A Landau-level droplet of seven bosons at L = 50 with Coulomb repulsion: bounds from smaller clusters

Seven bosons in the plane are restricted to one Landau level, with orbitals of angular momentum 0, 1, 2, … and total angular momentum L = 50, which leaves 18,138 states. A pair of relative angular momentum m (even) has the energy V_m = (2m − 1)!!/(2m)!!, which is 1/r in the lowest level, scaled. Bound the least interaction energy E.

Bounds are rounded outwards (lower ones down, upper ones up), the certificate's constant down, and the first term of each S(x) up. Gaps come from the printed numbers.

The energy is Σ V_m n_m, where n_m ≥ 0 is the mean number of pairs with that m, so conditions on the n_m bound it from below. The m of the 21 pairs sum to 7/2 times the part of L that isn't in the centre of mass, so Σ m n_m ≤ 7·50/2 = 175, a mean m ≤ 25/3. The optimum, on the convex hull of V_m, is n₈ = 17.5 and n₁₀ = 3.5, with V₈ ≈ 0.1964 and V₁₀ ≈ 0.1762, so E ≥ 17.5·0.1964 + 3.5·0.1762 → 4.05.

The guiding-centre structure factor at wave number √x is a mean square. Averaged over directions, that says S(x) = 3.5 exp(x/2) + Σ n_m L_m(x) ≥ 0, with Laguerre's L_m. With the first term rounded up, that optimum has S(0.4) ≈ 4.28 + 17.5·(−0.487) + 3.5·(−0.476) ≈ −5.9. Imposing it at 19 points up to x = 5 gives 4.63, at n₄ ≈ 11.18, n₆ ≈ 2.08, n₁₄ ≈ 3.05 and n₁₆ ≈ 4.70 (rounded afterwards). The rounded certificate is V_m ≥ 0.3424 − 0.012 m + 0.085 L_m(0.4) + 0.022 L_m(0.5) for m = 0, 2, …, 50, so E ≥ 21·0.3424 − 0.012·175 − 0.085·4.28 − 0.022·4.5 ≥ 4.62. The unrounded certificate, which isn't printed, proves the stronger 4.63.

Clusters give another bound. Let e_k(M) be the least energy of k particles with angular momentum M. Any k of the seven have the same energy per pair as the whole, and a mean internal M ≤ 50(k − 1)/6, so the lower convex hull of e_k over all M ≤ 50 bounds that energy. Only M near the mean are listed, but the hull also takes in the others, bounded by diagonalization or by the hull for k − 1.
k = 3, mean M ≤ 50/3: for M = 12 to 21, e₃ ≥ 0.6984, 0.6984, 0.6811, 0.6234, 0.6234, 0.6119, 0.5682, 0.5682, 0.5596, 0.5255. The hull rests on M = 15 and 18, so E ≥ (21/3)·[(4/9)·0.6234 + (5/9)·0.5682] ≥ 4.14.
k = 4, mean M ≤ 25: for M = 20 to 30, e₄ ≥ 1.3977, 1.3977, 1.3721, 1.348, 1.2702, 1.2702, 1.2504, 1.2298, 1.1731, 1.1731, 1.1575. The hull rests on M = 24 and 28, so E ≥ (21/6)·[(3/4)·1.2702 + (1/4)·1.1731] ≥ 4.36.

From above, the best single configuration, in the orbitals 0¹ 3² 11⁴ (exponents are occupations), has n₀, n₂, …, n₁₄ ≈ 2.18, 4.87, 1.94, 3.65, 2.15, 0.42, 2.77, 0.70 and, from all its unrounded n_m, E ≤ 6.71. Diagonalization gives 0.002, 4.66, 3.08, 2.43, 2.46, 2.26, 1.86, 1.48 and E ≤ 4.91, with one unit of L in the centre of mass.
bound | largest matrix | E ≥ | gap/4.91 | time
pairs | 1 | 4.05 | 18% | –
pairs and S(x) | 1 | 4.63 | 5.7% | 20 ms
k = 3 | 48 | 4.14 | 16% | 20 ms
k = 4 | 478 | 4.36 | 11% | 0.2 s

For L = 47 to 52, the best of these methods, rerun at each L, put E in [4.78, 5.02], [4.72, 4.95], [4.67, 4.91], [4.63, 4.91], [4.59, 4.86], [4.55, 4.79].